Charge transfer with four strictly correlated electrons on 5 sites of a triangular lattice

A finite lattice model has four electrons, at most two per site. Along two unit vectors at 60°, the sites are A (1,0), B (0,1), C (6,0), D (5,1), E (6,1):

   A         C
  B         D E

The Coulomb pair energy 60/r is rounded to w = 60, 13, 12, 11, 10 at squared distances r² = 1, 21, 25, 31, 36. A pair on one site has w = 180. For 0 ≤ x ≤ 1 the mean occupations are ρ = A 2 − x, B 1.3 − x, C 0.3, D 0.2 + x, E 0.2 + x. A plan is a mixture of configurations (lists of occupied sites) with these means, and V(x) is the least mean repulsion of any plan.

The pair energies are
    A   B   C   D   E
A 180  60  12  13  11
B     180  11  12  10
C         180  60  60
D             180  60
E                 180

Lower bounds. For a potential u on the sites, let c be the least of repulsion minus summed u over the 45 configurations. Averaging over a plan gives V(x) ≥ c + Σ u_i ρ_i(x), a line of slope u_D + u_E − u_A − u_B. Each u below is optimal at the stated x, and a configuration that attains c is in brackets.
1. At x = 0, u = (269, 268, 3, 6, 0) has c = 600 − 1074 = −474 (AABB) and Σuρ = 888.5 − 531x, so V ≥ 414.5 − 531x.
2. At x = 1, u = (122, 0, 50, 171, 169) has c = 288 − 584 = −296 (AADE) and Σuρ = 327 + 218x, so V ≥ 31 + 218x.
3. Lines 1 and 2 cross at x ≈ 0.51, where u = (170, 48, 2, 4, 0) has c = 332 − 388 = −56 (AABE) and Σuρ = 403.8 − 214x, so V ≥ 347.8 − 214x.
4. Lines 1 and 3 cross at x ≈ 0.21, where u = (173, 172, 3, 6, 0) has c = 335 − 521 = −186 (AABC) and Σuρ = 571.7 − 339x, so V ≥ 385.7 − 339x.
5. Lines 2 and 3 cross at x ≈ 0.73, where u = (122, 0, 50, 52, 48) has c = 290 − 346 = −56 (AACD) and Σuρ = 279 − 22x, so V ≥ 223 − 22x.
6. Lines 3 and 4 cross at x ≈ 0.30, where u = (172, 50, 2, 6, 0) has c = 338 − 400 = −62 (AABD) and Σuρ = 410.8 − 216x, so V ≥ 348.8 − 216x.

Upper bounds. At both ends, and wherever the highest line changes, a plan attains it:
x = 0: 0.3 AABB + 0.3 AABC + 0.2 AABD + 0.2 AABE costs 0.3·600 + 0.3·335 + 0.2·338 + 0.2·332 = 414.5.
Lines 1 and 4, x = 28.8/192 = 0.15: 0.35 AABD + 0.35 AABE + 0.15 AABC + 0.15 ABBC costs 0.35·338 + 0.35·332 + 0.15·335 + 0.15·334 = 334.85.
Lines 4 and 6, x = 36.9/123 = 0.3: 0.5 AABE + 0.3 ABCD + 0.2 AABD costs 0.5·332 + 0.3·168 + 0.2·338 = 284.
Lines 6 and 3, x = 1/2 = 0.5: 0.3 AABE + 0.3 ABCD + 0.2 AADE + 0.2 ABDE costs 0.3·332 + 0.3·168 + 0.2·288 + 0.2·166 = 240.8.
Lines 3 and 5, x = 124.8/192 = 0.65: 0.35 AADE + 0.35 ABDE + 0.15 ABCD + 0.15 ABCE costs 0.35·288 + 0.35·166 + 0.15·168 + 0.15·164 = 208.7.
Lines 5 and 2, x = 192/240 = 0.8: 0.5 ABDE + 0.3 ACDE + 0.2 AADE costs 0.5·166 + 0.3·216 + 0.2·288 = 205.4.
x = 1: 0.3 ABDE + 0.3 ACDE + 0.2 ADDE + 0.2 ADEE costs 0.3·166 + 0.3·216 + 0.2·337 + 0.2·335 = 249.
Mixing neighbouring plans attains it in between, so V is exact throughout. Its greatest sag below its end-to-end chord is 98.23, and relative to that the largest gap was 97% with 2 lines, 16% with 3 or 4 and 0.40% with 5.

At a kink two potentials are optimal, so their difference stops a combination of counts n from fluctuating:
x | slope | in every optimal plan
0.15 | −531 → −339 | n(AB) = 3
0.3 | −339 → −216 | n(DE) − 121n(B) = −120
0.5 | −216 → −214 | n(CE) = 1
0.65 | −214 → −22 | n(AB) = 2
0.8 | −22 → 218 | 121n(E) + 119n(D) = 240
For any bias b between −22 and 218, V(x) − bx is least at x = 0.8.